Using the spin of an open shell in a 2-RDM bound: 7 electrons in 7 orbitals of the propargyl radical with its C1–C2 bond stretched to 1.60 Å

The propargyl radical (C₃H₃, SMILES C#C[CH2], with its heavy atoms numbered from the left), with its C1–C2 bond stretched from 1.22 to 1.60 Å. It lies in the yz plane. Bond lengths in Å: C1–H4 1.05. We keep 7 electrons in 7 localized ROHF/cc-pVDZ orbitals of the doublet, and freeze the other 14. Filled in the mean field: 1 = σ(C1–H4), 2 = σ(C1–C2), 3 = πy(C1–C2). Half filled: 4 = px(C1). Empty: 5 = πy*(C1–C2), 6 = σ*(C1–C2), 7 = σ*(C1–H4).

H = Σ h_pq E_pq + ½ Σ (pq|rs)(E_pq E_rs − δ_qr E_ps), where E_pq = a_p†a_q + b_p†b_q, and a and b annihilate up and down electrons. Our bounds are for this finite model, defined by these rounded integrals, with h_pq = h_qp, (pq|rs) = (qp|rs) = (rs|pq) and all others zero. Repulsion integrals under 15 were replaced by their mean field. All energies are in millihartree.
h11 = −3357, h22 = −3443, h33 = −2699, h44 = −2875, h55 = −2552, h66 = −2725, h77 = −2318, h12 = −94, h16 = −11, h17 = −376, h26 = −270, h27 = 68, h35 = −340, h67 = −68
(11|11) = 704, (11|22) = 355, (11|33) = 362, (11|44) = 479, (11|55) = 370, (11|66) = 394, (11|77) = 652, (22|22) = 654, (22|33) = 465, (22|44) = 441, (22|55) = 477, (22|66) = 643, (22|77) = 348, (33|33) = 417, (33|44) = 385, (33|55) = 433, (33|66) = 476, (33|77) = 341, (44|44) = 509, (44|55) = 388, (44|66) = 465, (44|77) = 446, (55|55) = 480, (55|66) = 509, (55|77) = 349, (66|66) = 679, (66|77) = 383, (77|77) = 669
(13|13) = 27, (14|14) = 57, (15|15) = 33, (16|16) = 19, (17|17) = 146, (23|23) = 59, (24|24) = 39, (25|25) = 28, (26|26) = 158, (27|27) = 15, (34|34) = 15, (35|35) = 140, (36|36) = 30, (46|46) = 30, (47|47) = 28, (56|56) = 44, (57|57) = 18
(11|16) = −58, (11|17) = 28, (11|26) = 94, (11|27) = 25, (11|35) = 136, (11|67) = −27, (22|16) = 33, (22|17) = 74, (22|27) = −52, (22|67) = −27, (33|16) = 15, (33|17) = 68, (33|27) = −19, (33|67) = −15, (44|12) = 19, (44|17) = 98, (44|26) = 98, (44|35) = 98, (44|67) = −25, (55|16) = 15, (55|17) = 75, (55|26) = −18, (55|27) = −19, (55|35) = −22, (55|67) = −16, (66|16) = 28, (66|17) = 91, (66|27) = −47, (66|67) = −35, (77|12) = −15, (77|16) = −48, (77|17) = −20, (77|26) = 92, (77|27) = 28, (77|35) = 123, (77|67) = −24
(12|17) = 20, (12|26) = 17, (13|15) = 29, (13|23) = 17, (13|37) = 15, (13|57) = 19, (14|24) = 28, (14|46) = 21, (14|47) = 34, (15|23) = 22, (15|37) = 17, (15|56) = 16, (15|57) = 22, (17|26) = 32, (17|27) = −20, (17|35) = 37, (17|67) = −25, (23|56) = 46, (24|46) = 30, (24|47) = 15, (25|36) = 28, (26|35) = 114, (26|67) = −23, (37|57) = 15

How cheaply can we narrow the window on the energy E of the lowest doublet, and how much comes from its spin alone? The variational 2-RDM (two-electron reduced density matrix) lower bound, or bootstrap, is a semidefinite program. Its unknowns are the one- and two-body moments (expectation values), and it minimizes ⟨H⟩ under conditions that the true state meets. The moments that it finds, the minimizer, need not be those of any state. They can be taken real, and averaged over spin rotations and the changes of orbitals' signs that leave H unchanged. For an open shell, averaging over rotations makes the program smaller but the bound weaker. We start with the sum rules ⟨N⟩ = 7, ⟨E_pq N⟩ = 7⟨E_pq⟩ and ⟨S²⟩ = ¾, and with ⟨O†O⟩ ≥ 0 for every O that removes two electrons (the P condition), adds two (Q) or moves one (G). Our plan from the start is to take the state with Sz = S in place of the average over rotations. In the first step we compare that with some cheap conditions, and then we set a target for the gap. At each later step we try further conditions, going on to larger ones, up to a limit, if none gains much. We shortlist them by their results, and from that list keep the cheapest that meets the target, or else the cheapest that gains at least three quarters as much as the best.

For orbital 1, say, α1 = a1†a1, β1 = b1†b1, α1′ = 1 − α1, n1 = E11, m1 = 2 − n1, S1 is its spin, and z1 and s1 project on zero and single occupation. A configuration lists the number of electrons in each orbital. The upper bound comes from a trial state, here the lowest doublet eigenvector, at −13135.73. Its main configurations, with their weights rounded down, are 2221000 91.1%, 2201200 4.6%, 2111110 1.4%, 2021020 0.64%, 0221002 0.58%, 1221001 0.29%. Numbers are computed in floating point unless they are called proved. Proved bounds are rounded outwards. Unproved energies and gains can be off by 1 in their last digit, as we round them so that they add up. Working uses the printed numbers, an expectation value given without working uses the unrounded moments, and a 0 may be a small number rounded.

Step 1. P, Q and G give −13154.14, which leaves a gap of 18.41. We show a few of the moments, rounded, in units of 10⁻³. We mostly pick ones that differ a lot from the trial state's, or that a test below depends on.
moment | meaning | trial state | minimizer
m3 | holes in πy(C1–C2) | 117 | 138
s4 | px(C1) singly occupied | 1000 | 989
z3 | πy(C1–C2) empty | 49 | 59
S3·S4 | spin correlation of πy(C1–C2) and px(C1) | 0 | 32
S3·S6 | spin correlation of πy(C1–C2) and σ*(C1–C2) | 4 | 6
E71² | a pair from σ(C1–H4) to σ*(C1–H4) | −158 | −191
E62E53 | electrons from σ(C1–C2) to σ*(C1–C2) and from πy(C1–C2) to πy*(C1–C2) | −200 | −235
Against the trial state, the minimizer changes the terms of H that move no electrons by +20.1. Among the others, it saves most on moving two electrons from σ(C1–C2) and πy(C1–C2) to πy*(C1–C2) and σ*(C1–C2) (−8.5), then a pair from σ(C1–H4) to σ*(C1–H4) (−4.7), then a pair from σ(C1–C2) to σ*(C1–C2) (−4.1).

In this step we search separately for inequalities that involve the total spin, and reserve up to two numbered tests for them, even if other kinds of test promise more. To find the other numbered tests, we scan thousands of simple inequalities and equations at the minimizer, and pick a few that it breaks, favouring short ones with a large estimated gain.

(1) Let T = S2 + S3, the spin of σ(C1–C2) and πy(C1–C2), and R = S − T. They must couple to spin ½, so T·S = ½(S² + T² − R²) is 0 if T² = 0, and otherwise has these ranges: T² = ¾, −¼ to ¾; T² = 2, −½ to 1. So T² − T·S ≥ 0.
⟨T·R⟩ = ⟨S1·S2 + S2·S4 + S2·S5 + S2·S6 + S2·S7 + S1·S3 + S3·S4 + S3·S5 + S3·S6 + S3·S7⟩ = −1 + (−5) + 6 + (−7) + 1 + 1 + 32 + (−5) + 6 + (−1) = 27
With T·S = T² + T·R, ⟨T² − T·S⟩ = ⟨−T·R⟩ = −27, which is impossible. The trial state gives 8.6. Mixing in 27/35.6 ≈ 76% of the trial state would repair it, so alone it can close at most that much of the gap.

(2) While πy(C1–C2) holds one electron, the other orbitals have spin 0 or 1, to make ½ in all. Then S3·S = ½(S² + S3² − (S − S3)²) is ¾ or −¼. So S3·S ≤ ¾ s3.
⟨S3·S⟩ = ⟨¾ s3 + S1·S3 + S2·S3 + S3·S4 + S3·S5 + S3·S6 + S3·S7⟩ = ¾(19) + 1 + (−11) + 32 + (−5) + 6 + (−1) ≈ 36
⟨¾ s3 − S3·S⟩ = ¾(19) − 36 = −21.75, which is impossible. The trial state gives 12.8. So alone it can close at most 21.75/34.55 ≈ 63% of the gap.

(3) The spin of px(C1) can couple to πy(C1–C2) only while that holds one electron, and S3·S4 is −¾ in a singlet and ¼ in a triplet. So S3·S4 ≤ ¼ s3.
⟨¼ s3 − S3·S4⟩ = ¼(19) − 32 = −27.25, which is impossible. The trial state gives 4.7. So alone it can close at most 27.25/31.95 ≈ 85% of the gap.

Erdahl's T1 condition is ⟨O†O + OO†⟩ ≥ 0 for any sum O of products of three annihilators. The three-body terms cancel. T2 is like T1, but for products of a creator followed by two annihilators. Braces limit O to some orbitals. Three sets in braces give the orbitals for each of O's three factors. Doublet or quartet limits O to that spin.
A condition's cost is its number of Lagrange multipliers: one for an equation or inequality, and r(r + 1)/2 for each spin block with r rows, which makes 3724 for P, Q and G. Its least eigenvalue is that of its matrix at the current minimizer, in the moments' units, with a row for each distinct product of operators. Its gain is the rise in the bound when we add it and solve again.
Instead of averaging over rotations, we can take the member |ψ⟩ of the multiplet with Sz = S. Its up and down moments are then separate unknowns, the sum rules say that N↑ − 4, N↓ − 3 and S₊ = Σ a_p†b_p annihilate it, and each block has one change in Sz instead of one spin.
To search for good orbitals for a type of condition, we estimate the gains of many choices, solve with up to three of the most promising, and list the best. Other candidates may just take the orbitals of a numbered test. In all we solve with 14 conditions, and list 11.
condition | cost | least eigenvalue | gain
(1) alone | 1 | – | 0.49
(3) alone | 1 | – | 0.57
(2) alone | 1 | – | 0.40
(2) for every choice of orbitals | 7 | – | 0.42
(1) for every choice of orbitals | 21 | – | 0.80
(3) for every choice of orbitals | 42 | – | 0.94
T1 on {4}{1,2,5,6}{1,2,3,6,7} | 601 | −29 | 4.17
quartet T1 | 630 | −8.8 | 1.91
T1 on {1,2,4,6,7} | 875 | −10 | 4.02
quartet T2 on {1,2,5,6,7}†{1,4,5,6,7}{2,4,5,6,7} | 2850 | −18 | 4.29
P, Q and G for Sz = S | 10675 | – | 8.16
Taking Sz = S gains most in this table, but we put a low cap on the others' cost. Adding all of T1 instead would gain 12.30 at a cost of 6958. As planned, we take Sz = S from now on, and the gap falls to 10.25. We set a target of 3.

Step 2. The unit is now 10⁻⁴.
moment | meaning | trial state | minimizer
m3 | holes in πy(C1–C2) | 1170 | 1364
m2n6 | holes in σ(C1–C2) times electrons in σ*(C1–C2) | 492 | 628
α3 − β3 | spin density of πy(C1–C2) | 23 | 123
α4 − β4 | spin density of px(C1) | 9884 | 9772
E62E53 | electrons from σ(C1–C2) to σ*(C1–C2) and from πy(C1–C2) to πy*(C1–C2) | −1997 | −2220

(4) In a doublet, the spins of σ(C1–H4) and σ*(C1–H4) are correlated equally along every axis, since 3 S1z S7z − S1·S7 has spin 2, which can't couple ½ to ½.
⟨3 S1z S7z − S1·S7⟩ = ⟨−½ α1′α7 + ½ β1′α7 + ½ α1′β7 + a1†b7†b1a7 − ½ β1′β7⟩ = −½(106) + ½(118) + ½(102) + (−7) − ½(118) = −9, which is impossible.

(5) X = β6 + α7 − β2′ takes integer values, so X(X − 1) ≥ 0.
⟨½X(X − 1)⟩ = ⟨β2′ − β2′β6 − β2′α7 + β6α7⟩ = 196 − 183 − 49 + 23 = −13, which is impossible. The trial state gives 42. So alone it can close at most 13/55 ≈ 24% of the gap.

We can ask that a few orbitals have a positive reduced density matrix, with only the electron numbers and spins that the other orbitals can complete. Its higher moments are new unknowns, shared with any other condition on those orbitals. Spin-resolved P, Q and G count only the part of O|ψ⟩ whose spin equals its Sz = M ≥ 0. With O′ = [S₊, O] and O″ = [S₊, O′], its squared norm is ⟨O†O⟩ − ⟨O′†O′⟩/(2M + 2) + ⟨O″†O″⟩/(2(2M + 2)(2M + 3)). The quadrupole sum rules say that all two-body operators of spin 2 have zero expectation in a doublet.
We solve with 11 conditions, and list 9.
condition | cost | least eigenvalue | gain
(5) alone | 1 | – | 0.03
quadrupole sum rules | 231 | – | 0.63
density matrix of {2,6,7} | 232 | – | 0.27
T1 on {1,2,6,7} | 620 | −41 | 1.27
T2 on {2,6}†{2,6}{3,5} | 672 | −32 | 0.36
density matrices of {1,2,6}, {1,2,7}, {1,5,7} and {2,3,6} | 928 | – | 1.46
spin-resolved P | 1456 | −56 | 0.25
spin-resolved Q | 1456 | −62 | 0.49
spin-resolved G | 6076 | −129 | 2.06
We keep spin-resolved G, and the gap falls to 8.19.

Step 3.
moment | meaning | trial state | minimizer
m3 | holes in πy(C1–C2) | 1170 | 1342
α3 − β3 | spin density of πy(C1–C2) | 23 | 81
α4 − β4 | spin density of px(C1) | 9884 | 9793
E73² | a pair from πy(C1–C2) to σ*(C1–H4) | 25 | 562
E62E53 | electrons from σ(C1–C2) to σ*(C1–C2) and from πy(C1–C2) to πy*(C1–C2) | −1997 | −2196

(6) This tests the amplitude for moving a pair from πy(C1–C2) to πy*(C1–C2) with the T1 operators u = a1a7b7, v = a1a5b5, w = a1a3b3 and x = a1a6b6, writing (u,v) for ⟨u†v + vu†⟩.
(u,u) = ⟨α1α7β7 + α1′α7′β7′⟩ = ⟨α1′ − α1′α7 − α1′β7 + α7β7⟩ = 105 − 100 − 98 + 100 = 7
(v,v) = ⟨α1α5β5 + α1′α5′β5′⟩ = ⟨α1′ − α1′α5 − α1′β5 + α5β5⟩ = 105 − 50 − 41 + 521 = 535
(w,w) = ⟨α1α3β3 + α1′α3′β3′⟩ = ⟨1 − α1′ − α3′ − β3′ + α1′α3′ + α1′β3′ + α3′β3′⟩ = 10000 − 105 − 630 − 711 + 31 + 50 + 540 = 9175
(x,x) = ⟨α1α6β6 + α1′α6′β6′⟩ = ⟨α1′ − α1′α6 − α1′β6 + α6β6⟩ = 105 − 31 − 14 + 112 = 172
(u,v) = ⟨a7†b7†b5a5⟩ = −33
(u,w) = ⟨a7†b7†b3a3⟩ = 281
(u,x) = ⟨a7†b7†b6a6⟩ = 27
(v,w) = ⟨a5†b5†b3a3⟩ = −2137
(v,x) = ⟨a6†b6†b5a5⟩ = 92
(w,x) = ⟨a6†b6†b3a3⟩ = −322
For O = 7u − 3v − w − x, (O,O) = 49(7) + 9(535) + 9175 + 172 − 42(−33) − 14(281) − 14(27) + 6(−2137) + 6(92) + 2(−322) = −1335, which is impossible. The trial state gives 1150.

T2′ extends T2 by letting each of its two squares add its own single annihilators, on any of the same orbitals, to O.
We solve with 11 conditions, and list 8.
condition | cost | least eigenvalue | gain
(6) with any coefficients | 10 | −24 | 0.32
quadrupole sum rules | 231 | – | 0.34
T2′ on {3,5}†{1,7}{1,7} | 348 | −20 | 0.28
T1 on {1}{3,5,6,7}{3,5,6,7} | 548 | −26 | 0.44
spin-resolved P | 1456 | −6.6 | 0.05
spin-resolved Q | 1456 | −5.4 | 0.07
T1 on {1,5,7}{1,2,3,7}{2,3,5,7} | 2462 | −38 | 1.52
T1 on {1,3,5,6,7} | 2660 | −40 | 1.81
We keep T1 on {1,5,7}{1,2,3,7}{2,3,5,7}, and the gap falls to 6.67.

Step 4.
moment | meaning | trial state | minimizer
s4 | px(C1) singly occupied | 10000 | 9924
m3n5 | holes in πy(C1–C2) times electrons in πy*(C1–C2) | 2121 | 2291
α3 − β3 | spin density of πy(C1–C2) | 23 | 94
α4 − β4 | spin density of px(C1) | 9884 | 9755
E62E53 | electrons from σ(C1–C2) to σ*(C1–C2) and from πy(C1–C2) to πy*(C1–C2) | −1997 | −2218
Against the trial state, the minimizer changes the terms of H that move no electrons by +10.7. Among the others, it saves most on moving two electrons from σ(C1–C2) and πy(C1–C2) to πy*(C1–C2) and σ*(C1–C2) (−5.2), then a pair from σ(C1–C2) to σ*(C1–C2) (−2.6).

(7) This tests the amplitude for moving two electrons from σ(C1–C2) and πy*(C1–C2) to πy(C1–C2) and σ*(C1–C2) with the T1 operators u = a2b2b6, v = b2b3a5, w = b2a3b5 and x = a3b3b6.
(u,u) = ⟨α2β2β6 + α2′β2′β6′⟩ = ⟨β6 + α2′β2′ − α2′β6 − β2′β6⟩ = 193 + 108 − 116 − 172 = 13
(v,v) = ⟨β2β3α5 + β2′β3′α5′⟩ = ⟨α5 + β2′β3′ − β2′α5 − β3′α5⟩ = 658 + 42 − 92 − 586 = 22
(w,w) = ⟨β2α3β5 + β2′α3′β5′⟩ = ⟨β5 + β2′α3′ − β2′β5 − α3′β5⟩ = 623 + 96 − 46 − 533 = 140
(x,x) = ⟨α3β3β6 + α3′β3′β6′⟩ = ⟨β6 + α3′β3′ − α3′β6 − β3′β6⟩ = 193 + 530 − 86 − 70 = 567
(u,v) = ⟨a2†b6†b3a5⟩ = −30
(u,w) = ⟨−a2†b6†b5a3⟩ = 51
(u,x) = ⟨a3†b3†b2a2⟩ = 69
(v,w) = ⟨−a3†b5†b3a5⟩ = −24
(v,x) = ⟨−a3†b6†b2a5⟩ = −113
(w,x) = ⟨−b3†b6†b5b2⟩ = 244
For O = 3u + 3v − 2w + x, (O,O) = 9(13) + 9(22) + 4(140) + 567 + 18(−30) − 12(51) + 6(69) − 12(−24) + 6(−113) − 4(244) = −662, which is impossible. The trial state gives 232.

We solve with 19 conditions, and list 12. From a long list like this one we also drop some at random, but never the best of all.
condition | cost | least eigenvalue | gain
T1 on {2,3}{2,3}{5,6} | 116 | −29 | 0.17
T2 on {1,2} | 116 | 12 | 0.00
quadrupole sum rules | 231 | – | 0.35
T1 on {2,3,5,6} | 620 | −35 | 0.62
spin-resolved Q | 1456 | −4.0 | 0.08
spin-resolved P | 1456 | −5.8 | 0.04
T1 on {2,6}{1,2,5,6}{2,3,6,7} | 2318 | −31 | 1.15
T1 on {1,2,3,6,7} | 2660 | −28 | 1.10
T2 on {2,3,5,6}†{5,6}{2,3,6} | 4580 | −39 | 0.65
T2′ on {2,3,5,6}†{2,3}{2,3,5,6} | 6272 | −56 | 0.78
T1 on {1,2,3,5,6,7} | 8610 | −45 | 3.49
T2 on {1,2,3,5,6,7}†{2,5,6}{3,5,6} | 15852 | −49 | 1.27
We keep T1 on {1,2,3,5,6,7}, and the gap falls to 3.18.

Step 5.
moment | meaning | trial state | minimizer
m3 | holes in πy(C1–C2) | 1170 | 1257
s4 | px(C1) singly occupied | 10000 | 9938
α3 − β3 | spin density of πy(C1–C2) | 23 | 67
α4 − β4 | spin density of px(C1) | 9884 | 9802
E62E53 | electrons from σ(C1–C2) to σ*(C1–C2) and from πy(C1–C2) to πy*(C1–C2) | −1997 | −2089

(8) In a doublet, the spins of px(C1) and πy*(C1–C2) are correlated equally along every axis, since 3 S4z S5z − S4·S5 has spin 2, which can't couple ½ to ½.
⟨3 S4z S5z − S4·S5⟩ = ⟨½ α4α5 − ½ β4α5 − ½ α4β5 + a4†b5†b4a5 + ½ β4β5⟩ = ½(566) − ½(55) − ½(582) + 21 + ½(14) = −7.5, which is impossible.

We solve with 9 conditions, and list 7.
condition | cost | least eigenvalue | gain
quadrupole sum rules | 231 | – | 0.32
density matrices of {1,2,3}, {1,4,7}, {2,3,5} and {3,4,5} | 928 | – | 0.04
T2 on {3,4,5} | 1422 | −6.2 | 0.01
spin-resolved Q | 1456 | −4.4 | 0.03
spin-resolved P | 1456 | −3.9 | 0.03
T1 on {2,4}{1,2,5,6,7}{1,4,5,6,7} | 4694 | −12 | 0.13
T2 on {1,2,3,5,6,7}†{2,5,6}{3,5,6} | 15852 | −4.3 | 0.02
The last addition has cut the gain of T2 on {1,2,3,5,6,7}†{2,5,6}{3,5,6} from 1.27 to 0.02. We keep the quadrupole sum rules, and the gap falls to 2.86.

That meets the target. All three spin-resolved conditions and the quadrupole sum rules, in place of our additions, would leave 7.75. Leaving out each addition in turn would lose 0.40, 0.00, 3.46 and 0.32. So T1 on {1,5,7}{1,2,3,7}{2,3,5,7}, the costliest that the target can spare, could now be dropped, which would save 2462 and leave a gap of 2.86. For comparison, P, Q and G for Sz = S would leave 3.23 with all of T1 at a cost of 23016, or 0.34 with all of T2′ at a cost of 276276.

For the conditions that we kept, the Lagrange multipliers write H as a constant plus terms with nonnegative expectation values (a sum-of-squares certificate, too long to print). Rounding them and the trial state, checking in exact arithmetic and rounding the result outwards proves −13138.60 ≤ E ≤ −13135.73.
Evaluating the certificate in the trial state shows where the remaining gap is, rounded so as to add up: 0.07 in P, 0.05 in Q, 0.25 in G, 1.37 in spin-resolved G and 1.12 in T1 on {1,2,3,5,6,7}. The other conditions have under 0.01 each.